A triangle in the magnetic field B = 2

The vertices are (0, 0), (6, 2) and (1, 4). Bound the lowest eigenvalue λ₁ of the continuum (−i∇ − A)², with curl A = B and hard walls.

Bounds, including that on |A|, are rounded outwards (lower ones down, upper ones up). Percentages come from the printed bounds.

The flux is 2×11/2π = 3.50 quanta. Take A = B(0.1x − 0.7y + 1.4, 0.3x − 0.1y − 0.3).

corner | A/B | squared
(0, 0) | (1.4, −0.3) | 2.05
(6, 2) | (0.6, 1.3) | 2.05
(1, 4) | (−1.3, −0.4) | 1.85

So |A| ≤ 1.44B, and by the triangle inequality no √λₙ moves faster than 1.44 per unit of B. If the bound so carried for level n exceeds Ritz value n − 1, Lehmann–Goerisch restores tight lower bounds below n. Each step thus spends at least one level. At B = 0, where Lehmann–Goerisch starts the chain from Liu's bound on a higher level, 2.2089 ≤ λ₁ ≤ 2.2090. Each row carries one bound to the next field, checks it against the Ritz value below it, and encloses λ₁ there.

at the old B | new B | carried bound | Ritz | λ₁
λ₃₄ ≥ 48.30 | 0.02 | (√48.30 − 0.0288)² ≥ 47.90 | λ₃₃ ≤ 45.83 | 2.208 to 2.209
λ₃₁ ≥ 44.71 | 0.08 | (√44.71 − 0.0864)² ≥ 43.56 | λ₃₀ ≤ 41.87 | 2.209 to 2.210
λ₂₈ ≥ 40.36 | 0.16 | (√40.36 − 0.1152)² ≥ 38.90 | λ₂₇ ≤ 37.96 | 2.212 to 2.213
λ₂₅ ≥ 36.65 | 0.26 | (√36.65 − 0.144)² ≥ 34.92 | λ₂₄ ≤ 34.34 | 2.218 to 2.219
λ₂₂ ≥ 33.13 | 0.36 | (√33.13 − 0.144)² ≥ 31.49 | λ₂₁ ≤ 30.81 | 2.227 to 2.228
λ₂₀ ≥ 29.95 | 0.48 | (√29.95 − 0.1728)² ≥ 28.08 | λ₁₉ ≤ 27.67 | 2.241 to 2.242
λ₁₉ ≥ 27.55 | 0.52 | (√27.55 − 0.0576)² ≥ 26.94 | λ₁₈ ≤ 26.58 | 2.247 to 2.248
λ₁₇ ≥ 26.37 | 0.64 | (√26.37 − 0.1728)² ≥ 24.62 | λ₁₆ ≤ 24.32 | 2.267 to 2.268
λ₁₆ ≥ 24.19 | 0.68 | (√24.19 − 0.0576)² ≥ 23.62 | λ₁₅ ≤ 23.32 | 2.274 to 2.275
λ₁₅ ≥ 23.21 | 0.78 | (√23.21 − 0.144)² ≥ 21.84 | λ₁₄ ≤ 21.60 | 2.295 to 2.296
λ₁₄ ≥ 21.55 | 0.86 | (√21.55 − 0.1152)² ≥ 20.49 | λ₁₃ ≤ 20.39 | 2.313 to 2.314
λ₁₃ ≥ 20.27 | 0.96 | (√20.27 − 0.144)² ≥ 18.99 | λ₁₂ ≤ 18.90 | 2.339 to 2.340
λ₁₂ ≥ 18.81 | 1.04 | (√18.81 − 0.1152)² ≥ 17.82 | λ₁₁ ≤ 17.66 | 2.361 to 2.362
λ₁₁ ≥ 17.59 | 1.14 | (√17.59 − 0.144)² ≥ 16.40 | λ₁₀ ≤ 16.23 | 2.391 to 2.392
λ₁₀ ≥ 16.20 | 1.24 | (√16.20 − 0.144)² ≥ 15.06 | λ₉ ≤ 14.96 | 2.424 to 2.425
λ₉ ≥ 14.92 | 1.4 | (√14.92 − 0.2304)² ≥ 13.19 | λ₈ ≤ 12.96 | 2.483 to 2.484
λ₇ ≥ 12.51 | 1.6 | (√12.51 − 0.288)² ≥ 10.55 | λ₆ ≤ 10.36 | 2.564 to 2.565
λ₆ ≥ 10.35 | 1.74 | (√10.35 − 0.2016)² ≥ 9.093 | λ₅ ≤ 8.957 | 2.628 to 2.629
λ₅ ≥ 8.955 | 1.86 | (√8.955 − 0.1728)² ≥ 7.950 | λ₄ ≤ 7.776 | 2.685 to 2.686
λ₄ ≥ 7.773 | 2 | (√7.773 − 0.2016)² ≥ 6.689 | λ₃ ≤ 5.847 | 2.75765 to 2.75766

After 20 steps with 676 quintic functions (9.7 s), 2.75765 ≤ λ₁ ≤ 2.75766, a width of 0.0018% of the magnetic shift, which is about 2.75766 − 2.2089 = 0.54876. Also 4.180 ≤ λ₂ ≤ 4.181 and 5.846 ≤ λ₃ ≤ 5.847. The Landau bound λ₁ ≥ B reaches 73% of λ₁, and the diamagnetic bound, which is the field-free 2.2089, reaches 80%. Uncertified, the field-free state has the position covariance C ≈ [0.410, 0.026; 0.026, 0.254], so its shift B² det C/tr C ≈ 0.623 in the best linear gauge is 1.14 times the true one.